Barta's bound for the XXZ model on a triangulated polyhedron with 16 vertices

For 16 spins 1/2, H = Σ (−SᵢˣSⱼˣ − SᵢʸSⱼʸ + 0.5 SᵢᶻSⱼᶻ) over 42 bonds: the path 1–2–…–16, 1–3, 1–4, 2–4, 2–11, 2–14, 2–15, 3–5, 3–9, 3–11, 4–7, 4–14, 5–7, 5–8, 5–9, 6–8, 7–13, 7–14, 8–12, 8–13, 9–11, 9–12, 10–12, 11–15, 12–15, 13–15, 13–16, 14–16. Bound the lowest energy E with total Sᶻ = 0, and the step from E to the lowest energy with Sᶻ = 1.

Bounds are rounded outwards (lower ones down, upper ones up) unless marked “about”, and the stars' minima are rounded down. Errors and the step's range come from the printed bounds.

Every exchange element is −1/2, though the graph has odd loops, so E ≥ min Hψ/ψ for any ψ > 0 on the 12,870 configurations with 8 spins down. If a counts antiparallel bonds, ψ = 1 has Hψ/ψ = 5.25 − 0.75a. As a is at most 28 and averages 42×2×8×8/(16×15) = 112/5, −15.75 ≤ E ≤ −11.550.

Take ψ = tᵃ with t = 1.13. Exchanging an antiparallel bond's spins adds −½t^(the change in a) to the diagonal energy. The worst configuration at each a:
a | configurations | down spins of the worst | Hψ/ψ
28 | 96 | {1,4,6,9,11,12,13,14} | −1.75 − ½(4 + 6t⁻¹ + 14t⁻² + 4t⁻³) ≥ −13.273
27 | 336 | {2,3,4,6,9,12,13,14} | −1.5 − ½(t + 8 + 6t⁻¹ + 9t⁻² + 3t⁻³) ≥ −13.284
26 | 948 | {2,3,4,6,10,12,13,14} | −1.25 − ½(t² + 2t + 10 + 6t⁻¹ + 5t⁻² + 2t⁻³) ≥ −13.325
25 | 1560 | {2,3,7,8,9,10,13,14} | −1 − ½(2t² + 4t + 10 + 4t⁻¹ + 5t⁻²) ≥ −13.265
24 | 1932 | {1,2,7,8,9,10,13,14} | −0.75 − ½(4t² + 6t + 10 + 2t⁻¹ + 2t⁻²) ≥ −13.362
23 | 1968 | {2,4,7,8,10,11,13,14} | −0.5 − ½(t⁴ + 2t³ + 4t² + 4t + 7 + 2t⁻¹ + 3t⁻²) ≥ −13.132
22 | 1824 | {1,2,4,7,8,10,12,13} | −0.25 − ½(2t³ + 9t² + 4t + 6 + t⁻²) ≥ −13.091
21 | 1392 | {3,4,5,7,9,10,13,14} | −½(2t⁴ + 3t³ + 8t² + 4t + 2 + t⁻¹ + t⁻²) ≥ −12.997
20 | 1002 | {1,4,7,8,10,12,13,14} | 0.25 − ½(4t⁴ + 4t³ + 8t² + 4t) ≥ −13.265
19 | 672 | {1,3,4,5,8,9,12,13} | 0.5 − ½(5t⁴ + 4t³ + 6t² + 2t + 1 + t⁻²) ≥ −12.315
18 | 444 | {3,4,5,7,8,9,12,13} | 0.75 − ½(6t⁴ + 4t³ + 4t² + 4t) ≥ −11.842
17 | 264 | {1,3,4,5,7,8,9,13} | 1 − ½(t⁶ + 7t⁴ + 3t³ + t² + 3t + 2) ≥ −11.246
16 | 222 | {1,2,3,5,6,8,9,11} | 1.25 − ½(2t⁶ + 5t⁴ + 2t³ + 4t² + 2t + 1) ≥ −10.535
15 | 144 | {1,4…10} | 1.5 − ½(3t⁶ + 5t⁴ + 2t³ + t² + t + 2 + t⁻¹) ≥ −9.788
14 | 48 | {1…6,8,9} | 1.75 − ½(4t⁶ + 4t⁴ + t³ + 3t² + t + 1) ≥ −9.377
12 | 18 | {1,3…9} | 2.25 − ½(6t⁶ + 4t⁴ + 2t³) ≥ −8.700
So E ≥ −13.362. Raising t worsens the row a = 24, and lowering it a = 26. Numerically, those values of a hold 19% and 17% of the true state's weight.

For comparison, a star of d bonds with Sᶻ = m has its lowest level at −Δ/4 − ½√((d+1)²/4 + (Δ² − 1)m²) if |m| ≤ (d − 1)/2, where Δ = 0.5 is the zz coupling. Its polarized states, at Δd/4, lie higher. H is half the sum of the stars of 3 and 6 bonds around every site, with the minima −0.125 − 4/4 and −0.125 − ½√(3.5² − 0.75×0.5²), so E ≥ ½(−4×1.125 − 12×1.862) = −13.422.

The eigenvector certifies −12.41611 ≤ E ≤ −12.41610. Barta's and Rayleigh's bounds, each optimized, with parameters counted after symmetry and errors relative to that upper end:
  tᵃ (1 parameter): −13.344 (7.5%) and −12.345 (0.57%)
  a factor per bond (4 parameters): −13.068 (5.3%) and −12.387 (0.23%)
  + pairs at distance 2 (9 parameters, 0.1 s): −12.734 (2.6%) and −12.4134 (0.022%)
  + all pairs (10 parameters, 0.1 s): −12.681 (2.1%) and −12.4141 (0.016%)
Rayleigh's best t is about 1.179, and at its unrounded value Barta's bound is about −14.8.

With 7 spins down, such functions give [−12.402, −12.1651]. So by them alone the step lies between −12.402 + 12.4141 = 0.0121 and −12.1651 + 12.681 = 0.5159. That sector's eigenvector certifies [−12.16682, −12.16681], and the two eigenvectors narrow the difference to [0.24928, 0.2493].